Building the Kantorovich potential of five electrons on 11 sites of a body-centred cubic lattice

A finite lattice model has five electrons, at most one per site. With coordinates in units of 1/√3, the sites are A (3,3,0), B (2,0,1), C (2,2,1), D (2,4,1), E (1,1,2), F (3,1,2), G (0,0,3), H (4,0,3), J (0,2,3), K (2,2,3), L (4,2,3). The Coulomb pair energy 60/r is rounded to w = 60, 52, 37, 31, 30, 26, 24, 23, 21, 20 at squared distances r² = 1, 4/3, 8/3, 11/3, 4, 16/3, 19/3, 20/3, 8, 9. The mean occupations are ρ = A 0.8, B 0.2, C 0.3, D 0.6, E 0.4, F 0.2, G 0.8, H 0.4, J 0.7, K 0.4, L 0.2. A plan is a mixture of configurations (lists of occupied sites) with these means, and V is the least mean repulsion of any plan. No quantum state with these occupations has less.

The pair energies are
   B  C  D  E  F  G  H  J  K  L
A 31 60 60 30 37 20 24 24 31 31
B    52 26 60 60 37 37 30 37 30
C       52 60 60 30 30 37 52 37
D          31 31 21 21 30 37 30
E             52 60 31 60 60 31
F                31 60 31 60 60
G                   26 52 37 23
H                      23 37 52
J                         52 26
K                            52

Given any potential u on the sites, call a configuration's repulsion minus its sum of u its net energy. If c is the lowest of the 462 net energies, averaging gives V ≥ c + Σ u_i ρ_i. Start from the Hartree potential Σ_{j≠i} w_ij ρ_j, rounded: u = A 141, B 178, C 216, D 154, E 216, F 206, G 141, H 135, J 161, K 197, L 163. The lowest is BCDJL, with c = 350 − 178 − 216 − 154 − 161 − 163 = −522, so V ≥ −522 + 824.1 = 302.1.

If every lowest configuration has at most k electrons in a set S, but ρ(S) > k, raising u on S by δ gains δ(ρ(S) − k), until a fuller configuration ties. Each step scans many sets for an S with a large gain. It lists the configurations that are lowest, then one that ties with them soonest and its present net energy.
1. S = AGHJ has ρ = 2.7 but gets 1 from BCDJL. CDEHJ has 2 there, at 375 − 216 − 154 − 216 − 135 − 161 = −507, so δ = 15. Now u = (156, 178, 216, 154, 216, 206, 156, 150, 176, 197, 163), c = −537, V ≥ 327.6.
2. S = ADEGJK has ρ = 3.7 but gets at most 3 from BCDJL, CDEHJ. AEHJK has 4 there, at 372 − 156 − 216 − 150 − 176 − 197 = −523, so δ = 14. Now u = (170, 178, 216, 168, 230, 206, 170, 150, 190, 211, 163), c = −579, V ≥ 337.4.
3. S = ADGJKL has ρ = 3.5 but gets at most 3 from AEHJK, CDEHJ. AFGJK has 4 there, at 375 − 170 − 206 − 170 − 190 − 211 = −572, so δ = 7. Now u = (177, 178, 216, 175, 230, 206, 177, 150, 197, 218, 170), c = −600, V ≥ 340.9.
4. S = ABCDGH has ρ = 3.1 but gets 2 from AEHJK, AFGJK. ACGJL has 3 there, at 340 − 177 − 216 − 177 − 197 − 170 = −597, so δ = 3. Now u = (180, 181, 219, 178, 230, 206, 180, 153, 197, 218, 170), c = −606, V ≥ 344.2.
5. S = ABDEG has ρ = 2.8 but gets 2 from ACGJL, AEHJK, AFGJK, CDGJL. ABEJL has 3 there, at 353 − 180 − 181 − 230 − 197 − 170 = −605, so δ = 1. Now u = (181, 182, 219, 179, 231, 206, 181, 153, 197, 218, 170), c = −608, V ≥ 345.
6. S = ABCDH has ρ = 2.3 but gets at most 2 from ABEJL, ABGJK, ACGJL, ADEFJ, AEGHK, AEHJK, AFGJK, CDGJL. ADEHJ has 3 there, at 334 − 181 − 179 − 231 − 153 − 197 = −607, so δ = 1. Now u = (182, 183, 220, 180, 231, 206, 181, 154, 197, 218, 170), c = −610, V ≥ 345.3.
7. S = ABCDEG has ρ = 3.1 but gets at most 3 from ABEJL, ABGJK, ACGJL, ADEFJ, ADEHJ, AEGHK, AEHJK, CDGHJ, CDGHK, CDGJL. ABDGK has 4 there, at 337 − 182 − 183 − 180 − 181 − 218 = −607, so δ = 3. Now u = (185, 186, 223, 183, 234, 206, 184, 154, 197, 218, 170), c = −619, V ≥ 345.6.
8. S = ADFGHJKL has ρ = 4.1 but gets at most 4 from ABDGK, ABEJL, ABGJK, ACGJL, ADEFG, ADEFJ, ADEGL, ADEHJ, AEGHK, CDEGL, CDGHJ, CDGHK, CDGJL. ADFGJ has 5 there, at 337 − 185 − 183 − 206 − 184 − 197 = −618, so δ = 1. Now u = (186, 186, 223, 184, 234, 207, 185, 155, 198, 219, 171), c = −623, V ≥ 345.7.

The lowest configurations can now be mixed into ρ, and such a plan attains the bound:
probability | configuration | repulsion | sum of u
0.2 | AEGHK | 30 + 20 + 24 + 31 + 60 + 31 + 60 + 26 + 37 + 37 = 356 | 979
0.1 | ABDGK | 31 + 60 + 20 + 31 + 26 + 37 + 37 + 21 + 37 + 37 = 337 | 960
0.1 | ABGJK | 31 + 20 + 24 + 31 + 37 + 30 + 37 + 52 + 37 + 52 = 351 | 974
0.1 | ACGJL | 60 + 20 + 24 + 31 + 30 + 37 + 37 + 52 + 23 + 26 = 340 | 963
0.1 | ADEFJ | 60 + 30 + 37 + 24 + 31 + 31 + 30 + 52 + 60 + 31 = 386 | 1009
0.1 | ADEHJ | 60 + 30 + 24 + 24 + 31 + 21 + 30 + 31 + 60 + 23 = 334 | 957
0.1 | ADFGJ | 60 + 37 + 20 + 24 + 31 + 21 + 30 + 31 + 31 + 52 = 337 | 960
0.1 | CDGHJ | 52 + 30 + 30 + 37 + 21 + 21 + 30 + 26 + 52 + 23 = 322 | 945
0.1 | CDGJL | 52 + 30 + 37 + 37 + 21 + 30 + 30 + 52 + 23 + 26 = 338 | 961
Hence V = 0.2·356 + 0.1·337 + 0.1·351 + 0.1·340 + 0.1·386 + 0.1·334 + 0.1·337 + 0.1·322 + 0.1·338 = 345.7, which is 66.35 below the mean field, Σ_{i<j} w_ij ρ_i ρ_j = 412.05. Relative to that 66.35, the gap was 66% initially, 13% after step 2, 2.3% after step 4, 0.60% after step 6 and 0.15% after step 7.